Delsarte–Yudin bounds for 27 particles on the sphere S³ with the Riesz repulsion 1/r^(3/2)

N = 27 classical particles lie on the unit sphere in ℝ⁴, and r is the chord between two. The energy E sums 1/r^(3/2) over all 351 pairs, and E₀ is its minimum.

Bounds are rounded outwards (lower ones down, upper ones up). Gaps come from the printed bounds.

With t = x·y = 1 − r²/2, a pair has f(t) = 1/(2 − 2t)^(3/4). The zonal polynomials of S³ are P₁ = t, P₂ = (4t² − 1)/3, P₃ = 2t³ − t, P₄ = (16t⁴ − 12t² + 1)/5, P₅ = (16t⁵ − 16t³ + 3t)/3, P₆ = (64t⁶ − 80t⁴ + 24t² − 1)/7, … By the addition theorem, each structure factor S_k = 1 + (2/27) Σ_pairs P_k(t) is a sum of squares. For h = Σ c_k P_k,
E = 364.5 c₀ − 13.5 h(1) + Σ_pairs (f − h) + 13.5 Σ_(k≥1) c_k S_k,
so E₀ ≥ 364.5 c₀ − 13.5 h(1) if h ≤ f and c₁, c₂, … ≥ 0.

Where should h touch f? The uniform moments are ⟨t^j⟩ = 0, 1/4, 0, 1/8, 0, 5/64, … If S₁ to S_m vanished, a particle's 26 partners would have Σ t^j = 27⟨t^j⟩ − 1 = −1, 23/4, −1, 19/8, −1, 71/64, … up to j = m. Rule m, the Gauss or Radau quadrature for these sums, puts w partners at each root t of a polynomial. As f's derivatives are nonnegative, its Hermite interpolant there is an h ≤ f. Each has c_k ≥ 0, and proves E₀ ≥ 13.5 Σ w f. The last column is the rule's own 1 + Σ w P_(m+1)(t), which no real configuration can make negative. All entries are calculated from the unrounded t and w.
m | polynomial | t (w) | f(t) | lower bound | S_(m+1)
1 | 26t + 1 | −1/26 (26) | 0.5780 | 202.8 | −7.6
2 | (t + 1)(100t − 19) | −1 (4.99), 0.190 (21.01) | 0.3536, 0.6964 | 221.3 | −7.7
3 | 88t² + 12t − 19 | −0.538 (12.18), 0.401 (13.82) | 0.4306, 0.8738 | 233.83 | −3.2
4 | (t + 1)(114t² − 14t − 19) | −1 (1.61), −0.351 (13.27), 0.474 (11.12) | 0.3536, 0.4744, 0.9630 | 237.23 | −2.2
5 | 26t³ + 12t² − 9t − 2 | −0.779 (4.63), −0.193 (11.8), 0.511 (9.57) | 0.3860, 0.5208, 1.017 | 238.426 | 0.89
At m = 6 the rule needs w = −8.1 at t = −1. Rule 5 has S₇ = 4.5, S₈ = 0.75, S₉ = −1.4, S₁₀ = 1.3, S₁₁ = 0.99.

For an explicit h of degree 5, round the nodes to −0.8, −0.8, −0.2, −0.2, 0.5, 0.5 (doubled where h is tangent). Calculated unrounded and shown to 5 decimals, f's divided differences are
order 0: 0.38262, 0.38262, 0.51861, 0.51861, 1, 1
order 1: 0.15943, 0.22664, 0.32413, 0.6877, 1.5
order 2: 0.11203, 0.16248, 0.51938, 1.16043
order 3: 0.08409, 0.27454, 0.91578
order 4: 0.1465, 0.49327
order 5: 0.26674
h = 0.38262 + 0.15943(t + 0.8) + 0.11203(t + 0.8)² + 0.08409(t + 0.8)²(t + 0.2) + 0.1465(t + 0.8)²(t + 0.2)² + 0.26674(t + 0.8)²(t + 0.2)²(t − 0.5)
= 0.59296 + 0.43043t + 0.36608t² + 0.46245t³ + 0.54661t⁴ + 0.26674t⁵
= 0.75281 + 0.74501 P₁ + 0.58203 P₂ + 0.36459 P₃ + 0.17082 P₄ + 0.05001 P₅.
Here f − h = (t + 0.8)²(t + 0.2)²(t − 0.5)² f⁽⁶⁾(ξ)/720 ≥ 0, h(1) = 2.66527 and E₀ ≥ 238.41.

Rule 5 violates S₉ ≥ 0. Linear programs go further, with h ≤ f proved in interval arithmetic.
degree | k > 5 held at S_k ≈ 0 | nearest shells t (w) with w ≥ 0.01, uncertified | lower bound | next S_k ≤ −0.002 (k ≤ 20) | seconds
9 | 9 | −0.406 (4.92), −0.104 (8.26), 0.517 (9.24) | 238.544 | – | 0.06

The best of 1000 numerical descents has, numerically, 6 kinds of site (6 + 6 + 6 + 6 + 2 + 1), with t from −0.908 to 0.650. Its verified energy gives 238.544 ≤ E₀ ≤ 238.892. Random positions average 302.90, so the correlation energy (the amount that the upper bound saves) is 64.01. Relative to the correlation energy, the gap is 56% at degree 1, 27% at 2, 7.9% at 3, 2.6% at 4, 0.73% at 5 and 0.54% at 9.

Of the remaining gap of 0.348, Σ (f − h) supplies 67.2% (all shares are uncertified, and from unrounded values). Here the trial's pairs are assigned to the relaxed optimum's nearest shell in t:
r | partners, relaxed | partners, trial | share of gap
0.983 | 9.24 | 9.41 | 49.8%
1.486 | 8.26 | 7.11 | 7.4%
1.677 | 4.92 | 5.78 | 1.4%
1.905 | 3.58 | 3.7 | 8.6%
The S_k supply 32.8%. Forbidding P_k at degree 9 adds the last column to the relative gap. A 0 means zero within the solvers' tolerance.
k | c_k | relaxed S_k | trial S_k | share of gap | loss
1 | 0.753 | 0 | 5.4×10⁻⁷ | under 0.1% | 149%
2 | 0.593 | 0 | 0.00034 | 0.8% | 49%
3 | 0.380 | 0 | 0.0033 | 4.9% | 22%
4 | 0.182 | 0 | 0.027 | 18.9% | 7.0%
5 | 0.0602 | 0 | 0.0062 | 1.4% | 1.7%
6 | 0 | 1.3 | 1.6 | 0% | 0
7 | 0 | 3.6 | 3.2 | 0% | 0
8 | 0 | 0.82 | 0.56 | 0% | 0
9 | 0.00749 | 0 | 0.23 | 6.8% | 0.18%

No slack term can exceed the gap, so a ground state has every r ≥ 0.59 (by interval bounds on the last f − h; the trial's least is 0.837) and S₁ ≤ 0.348/(13.5c₁) ≤ 0.035, or |Σx| ≤ 0.98.